Handy–Bessis bounds for the potential 3/r + 0.25r³ + r⁴ (three dimensions, ℓ = 0)

A particle in three dimensions has H = p² + V(r), with V = 3/r + 0.25r³ + r⁴ and ħ = 2m = 1. Its angular momentum is ℓ = 0. Bound the lowest level of this sector, E₀.

Bounds, including derived ones, are rounded outwards (lower ones down, upper ones up). Widths come from the printed numbers.

The reduced radial function u obeys −u″ + Uu = Eu, with U = V, and vanishes at the origin like r. The lowest state has no node, so μₜ = ∫rᵗ Gu dr, with G = r, are the moments of a positive measure. For a test function Gh, (H − E)Gh = GR with
  R = −h″ − 2r⁻¹h′ + (r⁴ + 0.25r³ + 3r⁻¹ − E)h.
At E = E₀, ∫GRu dr = 0. Taking h = rᵗ gives
  μₜ₊₄ + 0.25μₜ₊₃ − Eμₜ + 3μₜ₋₁ − t(t + 1)μₜ₋₂ = 0
With μ₀ = 1, in terms of E, μ₁, μ₋₁, μ₂ and μ₃,
  μ₄ = E − 3μ₋₁ − 0.25μ₃
  μ₅ = (−48 − 4E + 16Eμ₁ + 44μ₋₁ + μ₃)/16
  μ₆ = (432 + 4E − 192μ₁ − 16Eμ₁ − 44μ₋₁ + 64Eμ₂ − μ₃)/64
  μ₇ = (−432 − 4E + 3264μ₁ + 16Eμ₁ + 44μ₋₁ − 768μ₂ − 64Eμ₂ + μ₃ + 256Eμ₃)/256

Their Hankel matrix must be positive, also when weighted by r⁻¹. For instance,
  μ₂μ₄ − μ₃² = Eμ₂ − 0.25μ₂μ₃ − 3μ₂μ₋₁ − μ₃² ≥ 0
  μ₃μ₅ − μ₄² = −E² − 3μ₃ + 0.25Eμ₃ + 6Eμ₋₁ + Eμ₁μ₃ + 1.25μ₃μ₋₁ − 9μ₋₁² ≥ 0
Where that fails, some h has R > 0, which the integral above forbids at E₀. At E = 5.9,
  h = r² − 5r + 6.4
  h′ = 2r − 5
  h″ = 2
  R = r⁶ − 4.75r⁵ + 5.15r⁴ + 1.6r³ − 5.9r² + 32.5r − 58.76 + 29.2r⁻¹
R is positive for r > 0, with minimum 0.033 at r ≈ 1.02. As h > 0 too, the local energy E + R/h exceeds E, and E₀ > 5.9 (Barta).
At E = 9.4,
  h = r⁴ − 7r³ + 17r² − 15.2r + 2.4
  h′ = 4r³ − 21r² + 34r − 15.2
  h″ = 12r² − 42r + 34
  R = r⁸ − 6.75r⁷ + 15.25r⁶ − 10.95r⁵ − 10.8r⁴ + 69.4r³ − 200.8r² + 277.88r − 170.16 + 37.6r⁻¹
R is positive for r > 0, with minimum 0.16 at r ≈ 1.63. Here h changes sign at r ≈ 0.198 and 2.00. Kept only where h < 0, so that hR < 0, the test function is a trial state of energy below E, so E₀ < 9.4.
The table has the best bounds found as more moments are used, each with an exactly checked h. Diagonalization guides the search for E. The interval's width is relative to the first excitation energy in this sector, E₁ − E₀ ≈ 8.37.

moments up to | matrix size | E₀ | width | seconds
r⁴ | 3 | ≥ 4.1 | — | 0.03
r⁶ | 4 | ≥ 6.0 | — | 0.03
r⁸ | 5 | [6.9, 9.0] | 0.25 | 0.04
r¹⁰ | 6 | [7.78, 8.42] | 0.076 | 0.05
r¹² | 7 | [7.83, 7.955] | 0.015 | 0.06
r¹⁴ | 8 | [7.9221, 7.950] | 0.0033 | 0.08
r¹⁶ | 9 | [7.9224, 7.9281] | 6.8×10⁻⁴ | 0.1
r²⁰ | 11 | [7.92692, 7.927136] | 2.6×10⁻⁵ | 0.1
r²⁴ | 13 | [7.927094, 7.9271017] | 9.2×10⁻⁷ | 0.2
r²⁸ | 15 | [7.92710000, 7.92710024] | 2.9×10⁻⁸ | 0.3

With moments up to r¹⁰: without the matrix weighted by r⁻¹, only E₀ ≥ −1.5 is found. Any positive factor may multiply both the measure and the test function, which changes the recursion. With moments up to r¹⁰, and factors scaled to the diagonalized state's size:

factor | E₀ | width
exp(−0.6r) | [7.61, 8.18] | 0.068
exp(−1.5r) | [7.65, 8.08] | 0.051
exp(−4r) | [7.44, 8.14] | 0.084
exp(−0.3r²) | [7.76, 7.99] | 0.027
exp(−0.7r²) | [7.900, 7.99] | 0.011
exp(−2r²) | [6.8, 8.38] | 0.19

With the factor exp(−0.7r²),
  R = −h″ + (2.8r − 2r⁻¹)h′ + (r⁴ + 0.25r³ − 1.96r² + 4.2 + 3r⁻¹ − E)h
  μₜ₊₄ + 0.25μₜ₊₃ − 1.96μₜ₊₂ + [1.4(2t + 3) − E]μₜ + 3μₜ₋₁ − t(t + 1)μₜ₋₂ = 0
At E = 7.89,
  h = r⁶ + 10r⁵ − 53r⁴ + 50r³ − 19.3r² + 79.6r + 53.36
  h′ = 6r⁵ + 50r⁴ − 212r³ + 150r² − 38.6r + 79.6
  h″ = 30r⁴ + 200r³ − 636r² + 300r − 38.6
  R = r¹⁰ + 10.25r⁹ − 52.46r⁸ + 17.15r⁷ + 110.19r⁶ + 82.875r⁵ − 298.942r⁴ − 366.176r³ + 1068.5514r² − 728.744r + 157.7016 + 0.88r⁻¹
R is positive for r > 0, with minimum 0.049 at r ≈ 0.608. Also h > 0, so E₀ > 7.89.
At E = 8,
  h = r⁶ − 10r⁵ + 32r⁴ − 34r³ + 20r² − 32.5r − 15.6
  h′ = 6r⁵ − 50r⁴ + 128r³ − 102r² + 40r − 32.5
  h″ = 30r⁴ − 200r³ + 384r² − 204r + 40
  R = r¹⁰ − 9.75r⁹ + 27.54r⁸ − 6.4r⁷ − 38.22r⁶ − 59.86r⁵ + 101.875r⁴ + 299.4r³ − 675.424r² + 500.5r − 158.22 + 18.2r⁻¹
R is positive for r > 0, with minimum 0.086 at r ≈ 0.840. Here h changes sign at r ≈ 2.27, so E₀ < 8.

moments up to | E₀ with this factor | width | seconds
r⁴ | ≥ 6.3 | — | 0.02
r⁶ | [6.9, 8.9] | 0.24 | 0.04
r⁸ | [7.70, 8.15] | 0.054 | 0.05
r¹⁰ | [7.900, 7.99] | 0.011 | 0.05
r¹² | [7.917, 7.9297] | 0.0015 | 0.07
r¹⁴ | [7.92685, 7.9287] | 2.2×10⁻⁴ | 0.08
r¹⁶ | [7.92687, 7.927134] | 3.2×10⁻⁵ | 0.07
r²⁰ | [7.9270968, 7.9271017] | 5.9×10⁻⁷ | 0.1
r²⁴ | [7.92710013, 7.92710023] | 1.2×10⁻⁸ | 0.1

E₀ is concave in the coefficient of r⁻¹ in V, with slope ⟨r⁻¹⟩. The same method gives E₀ ≥ 7.4534575 at 2.6 and E₀ ≥ 8.3904845 at 3.4. The chords to E₀ ≤ 7.92710023 at 3 put ⟨r⁻¹⟩ in [1.158, 1.185], and diagonalization gives 1.171.

Let E* be the lowest level for ℓ = 1. With test functions r² exp(−0.7r²) h,
  R = −h″ + (2.8r − 4r⁻¹)h′ + (r⁴ + 0.25r³ − 1.96r² + 7 + 3r⁻¹ − E)h
  μₜ₊₄ + 0.25μₜ₊₃ − 1.96μₜ₊₂ + [1.4(2t + 5) − E]μₜ + 3μₜ₋₁ − t(t + 3)μₜ₋₂ = 0
  μ₄ = −7 + E − 3μ₋₁ + 1.96μ₂ − 0.25μ₃
  μ₅ = (−500 − 100E − 3920μ₁ + 400Eμ₁ + 1900μ₋₁ − 196μ₂ + 809μ₃)/400
  μ₆ = (−136300 + 80900E − 22000μ₁ − 10000Eμ₁ − 282700μ₋₁ − 345436μ₂ + 40000Eμ₂ − 39825μ₃)/40000
At E = 10.4,
  h = r⁴ − 4.8r³ + 6r² − 1.9r + 4.1
  h′ = 4r³ − 14.4r² + 12r − 1.9
  h″ = 12r² − 28.8r + 12
  R = r⁸ − 4.55r⁷ + 2.84r⁶ + 9.008r⁵ − 0.335r⁴ − 16.251r³ − 37.236r² + 105.54r − 79.64 + 19.9r⁻¹
R is positive for r > 0, with minimum 0.042 at r ≈ 1.30. Also h > 0, so E* > 10.4.
At E = 11,
  h = r² − 1.9r − 0.5
  h′ = 2r − 1.9
  h″ = 2
  R = r⁶ − 1.65r⁵ − 2.935r⁴ + 3.599r³ + 2.58r² + 5.28r − 13.7 + 6.1r⁻¹
R is positive for r > 0, with minimum 0.14 at r ≈ 1.63. Here h changes sign at r ≈ 2.13, so E* < 11.
Moments up to r²⁴ put E* in [10.50625271, 10.50625280], and E* − E₀ in [2.57915248, 2.57915267].